Moment hierarchy for the spin-1/2 Heisenberg model on the stacked prismatic pentagonal lattice, J = (1, 1, 1, 1, 1)

Spins 1/2 sit on the infinite stacked prismatic pentagonal lattice (identical layers directly above each other). Its 3D cell has three sites (A, B1, B2), and B2(−1,0,0) is B2 shifted by (−1,0,0) cells. Each cell's eight bonds form five symmetry classes:
class 1, J₁ = 1: B1–B2, B1–B2(−1,0,0) (in a layer, making chains)
class 2, J₂ = 1: A–B1, A–B2(0,−1,0) (in a layer, making three-site paths)
class 3, J₃ = 1: A–A(1,0,0) (in a layer, making chains)
class 4, J₄ = 1: B1–B1(0,0,1), B2–B2(0,0,1) (between layers, making chains)
class 5, J₅ = 1: A–A(0,0,1) (between layers, making chains)
H = Σ J Sᵢ·Sⱼ counts each bond once, with ħ = 1. Bound the ground-state energy per site, e.

Bounds and proved ranges are rounded outwards (lower ends down, upper ends up), and a tiny safety margin can shift even round values. Gaps and percentages come from the printed numbers.

Let c₁, c₂, c₃, c₄, c₅ be the means of ⟨S·S⟩ over each class. Then e = (2/3)c₁ + (2/3)c₂ + (1/3)c₃ + (2/3)c₄ + (1/3)c₅. Squares give a first bound. Their four-spin terms cancel by S×S = iS, and an unbonded pair is given its extreme S·S.
Let S be A's spin, and L₂ the sum over B1, B2(0,−1,0), L₃ the sum over A(1,0,0), A(−1,0,0) and L₅ the sum over A(0,0,1), A(0,0,−1). For U = −3.87 S − 0.5 L₂ − 0.48 L₃ − 0.48 L₅ + iS×(L₂ + 0.95 L₃ + 0.95 L₅) and V = 1.93 + S·(L₂ + 0.95 L₃ + 0.95 L₅),
  0 ≤ U†·U + V² = 14.957575 + 13.47 S·L₂ + 12.9207 S·L₃ + 12.9207 S·L₅ + L₂² + 1.905 L₂·L₃ + 1.905 L₂·L₅ + 0.907275 L₃² + 1.81455 L₃·L₅ + 0.907275 L₅².
On average S·L₂ = 2c₂, S·L₃ = 2c₃, S·L₅ = 2c₅, L₂² ≤ 2, L₂·L₃ ≤ 1, L₂·L₅ ≤ 1, L₃² ≤ 2, L₃·L₅ ≤ 1 and L₅² ≤ 2, so 26.94 c₂ + 25.8414 c₃ + 25.8414 c₅ ≥ −26.211225.
Let S be B1's spin, and L₁ the sum over B2, B2(−1,0,0), L₂ the spin of A and L₄ the sum over B1(0,0,1), B1(0,0,−1). For U = −3.46 S − 0.5 L₁ − 0.47 L₂ − 0.5 L₄ + iS×(L₁ + 0.95 L₂ + L₄) and V = 1.73 + S·(L₁ + 0.95 L₂ + L₄),
  0 ≤ U†·U + V² = 11.9716 + 11.84 S·L₁ + 11.3179 S·L₂ + 11.84 S·L₄ + L₁² + 1.895 L₁·L₂ + 2L₁·L₄ + 0.897775 L₂² + 1.895 L₂·L₄ + L₄².
On average S·L₁ = 2c₁, S·L₂ = c₂, S·L₄ = 2c₄, L₁² ≤ 2, L₁·L₂ ≤ 0.5, L₁·L₄ ≤ 1, L₂² = 0.75, L₂·L₄ ≤ 0.5 and L₄² ≤ 2, so 23.68 c₁ + 11.3179 c₂ + 23.68 c₄ ≥ −3286389/160000.
Multiplying by 0.0129 and 0.02815 and adding gives e ≥ −0.91633 + R, with the remainder R = 0.00008 c₁ + 0.00055 c₂ − 0.00003 c₃ + 0.00008 c₄ − 0.00003 c₅ (rounded away from zero). Since c₁ ≥ −3/4, c₂ ≥ −3/4, c₃ ≤ 1/4, c₄ ≥ −3/4 and c₅ ≤ 1/4, R ≥ −0.00055. So e ≥ −0.9169.

Any state bounds e from above. These repeat a unit along the given cell vectors, perhaps with commuting or disjoint gates on top, so that interval arithmetic can evaluate them on the infinite lattice.
optimized unit | repeated by | e ≤
twelve unentangled spins | (2,0,0) (1,−1,1) (0,0,2) | −0.5690
twelve spins with 32 commuting gates exp(−iθSᶻSᶻ), one a bond, in local axes | (2,0,0) (1,−1,1) (0,0,2) | −0.7049
one 12-site cluster | (2,0,0) (1,−1,1) (0,0,2) | −0.6577
one 12-site cluster joined by three 4-site gates | (2,0,0) (1,−1,1) (0,0,2) | −0.7034

The matrix ⟨P†Q⟩ over any list of operators is positive semidefinite in every state. A ground state averaged over symmetries keeps its energy, so entries can be equated under translations and 8 point operations, and many vanish or coincide by spin symmetries and time reversal. Optimizing over the remaining entries, or moments, is a semidefinite program, whose dual certificate is verified in interval arithmetic. Lists are centred on A and B1, with 1 included, and reach is the sum of an operator's sites' distances from the centre, in bonds. For example, with A, B1, A(1,0,0) as sites 0 to 2, the matrix's real part, summed over components, includes
P \ Q | S₀ | S₁ | S₂ | iS₀×S₁ | iS₀×S₂
S₀ | 3/4 | c₂ | c₃ | −c₂ | −c₃
S₁ | c₂ | 3/4 | ⟨S₁·S₂⟩ | c₂ | 0
S₂ | c₃ | ⟨S₁·S₂⟩ | 3/4 | 0 | c₃
iS₀×S₁ | −c₂ | c₂ | 0 | 3/8 − (1/2)c₂ | (1/2)⟨S₁·S₂⟩
iS₀×S₂ | −c₃ | 0 | c₃ | (1/2)⟨S₁·S₂⟩ | 3/8 − (1/2)c₃

rung | operators added (how many at each centre) | moments | e ≥ | relative gap to −0.7049 | uncertified c₁, c₂, c₃, c₄, c₅ | seconds
1 | Sᵢ to reach 1 (7+6) | 15 | −2.0001 | 184% | −0.75, −0.75, −0.75, −0.75, −0.75 | <0.1
2 | Sᵢ to reach 2 (27+21) | 59 | −1.7109 | 143% | −0.63, −0.55, −0.53, −0.75, −0.75 | <0.1
3 | Sᵢ·Sⱼ on bonds to reach 4 (38+29) | 188 | −1.1411 | 62% | −0.40, −0.36, −0.35, −0.52, −0.52 | <0.1
4 | Sᵢ×Sⱼ on bonds to reach 4 (38+29) | 431 | −0.8317 | 18% | −0.31, −0.28, −0.26, −0.36, −0.34 | 0.2
5 | rank-2 SᵢSⱼ on bonds to reach 4 (38+29) | 431 | −0.8317 | 18% | −0.31, −0.28, −0.26, −0.36, −0.34 | 0.2
6 | products of spins two steps apart to reach 2 (105+75) | 1230 | −0.8110 | 15% | −0.30, −0.28, −0.26, −0.34, −0.33 | 2
7 | three-spin products to reach 3 (172+124) | 1230 | −0.8000 | 13% | −0.29, −0.27, −0.25, −0.35, −0.33 | 3
8 | Sᵢ to reach 3 (71+55); Sᵢ×Sⱼ on bonds to reach 6 (124+93); products of spins two steps apart to reach 3 (129+93) | 4128 | −0.7845 | 11% | −0.29, −0.26, −0.25, −0.34, −0.33 | 37
Rank 2 is the symmetric traceless part of the tensor product, and pairs two steps apart get all three products. Three-spin products live on connected triples, as Sᵢ(Sⱼ·Sₖ) and Sᵢ·(Sⱼ×Sₖ). The levels of a two-arm star require 2c₅ ≥ −1, but rungs 1, 2 and 3 have −1.50, −1.50 and −1.04. Rung 4 has −0.68.

Starting from rung 7's −0.8000, each group of operators is either dropped or extended by one shell, and the extensions' gains were used to choose rung 8:
operators | e ≥ if dropped | next reach (how many) | moments | e ≥ if extended
Sᵢ | −0.8081 | 3 (71+55) | 2233 | −0.7920
Sᵢ·Sⱼ on bonds | −0.8006 | 5 (110+83) | 1921 | −0.7993
Sᵢ×Sⱼ on bonds | −0.8135 | 5 (110+83) | 2583 | −0.7886
rank-2 SᵢSⱼ on bonds | −0.8000 | not run | – | –
products of spins two steps apart | −0.8053 | 3 (129+93) | 1472 | −0.7962
three-spin products | −0.8110 | 4 (204+148) | 2099 | −0.7997
Dropping Sᵢ×Sⱼ on bonds costs most, 0.0135 or 14% of that rung's gap. Of the extensions that were run, that of Sᵢ×Sⱼ on bonds gains most, 0.0114 or 12% of that rung's gap. Adding Sᵢ·Sⱼ on bonds gained 0.5698 at first, but only 0.0006 of that is lost by dropping them now.

Rung 8 raises the −0.9169 worked out above to −0.7845, with a separate certificate that isn't printed. So −0.7845 ≤ e ≤ −0.7049, which is 0.1359 to 0.2155 below the unentangled state's −0.5690. Diagonalizing 15 sites with periods (2,0,−1) (1,0,2) (0,1,1) gives an uncertified −0.6938, which the upper bound rules out for the infinite lattice. Minimizing and maximizing a mean under rung 7 and e ≤ −0.7049 bounds it too.
symmetry-averaged mean | rung 8, uncertified | best trial state | proved range
c₁ | −0.288 | −0.266 | −0.444 to −0.024
c₂ | −0.261 | −0.214 | −0.471 to 0.000
c₃ | −0.246 | −0.213 | not run
c₄ | −0.341 | −0.316 | not run
c₅ | −0.326 | −0.310 | −0.461 to 0.012
S·S on A–B1(0,0,1) (2 steps) | 0.164 | not run | ≥ −0.057
S·S on A–A(1,0,1) (2 steps) | 0.156 | not run | ≥ −0.258
S·S on A–B2(0,0,1) (3 steps) | −0.080 | not run | −0.285 to 0.159
S·S on A–B1(1,0,1) (3 steps) | −0.036 | not run | not run
S·S on A–B2(0,0,2) (4 steps) | 0.079 | not run | not run

At other values of the spin S, rung 7 and a state with commuting gates, its repeating unit and angles chosen afresh for each row, give these bounds, beside the rung's uncertified means, all divided by S²:
S | e/S² ≥ | e/S² ≤ | relative gap | c₁ | c₂ | c₃ | c₄ | c₅ | S·S on A–B1(0,0,1)
1 | −2.7248 | −2.5389 | 7.3% | −0.99 | −0.90 | −0.85 | −1.19 | −1.16 | 0.72
3/2 | −2.5686 | −2.4492 | 4.9% | −0.94 | −0.84 | −0.80 | −1.12 | −1.10 | 0.72
2 | −2.4929 | −2.4051 | 3.7% | −0.91 | −0.81 | −0.77 | −1.09 | −1.08 | 0.72
5/2 | −2.4485 | −2.3789 | 2.9% | −0.90 | −0.79 | −0.76 | −1.07 | −1.06 | 0.73
3 | −2.4193 | −2.3616 | 2.4% | −0.89 | −0.78 | −0.75 | −1.06 | −1.05 | 0.73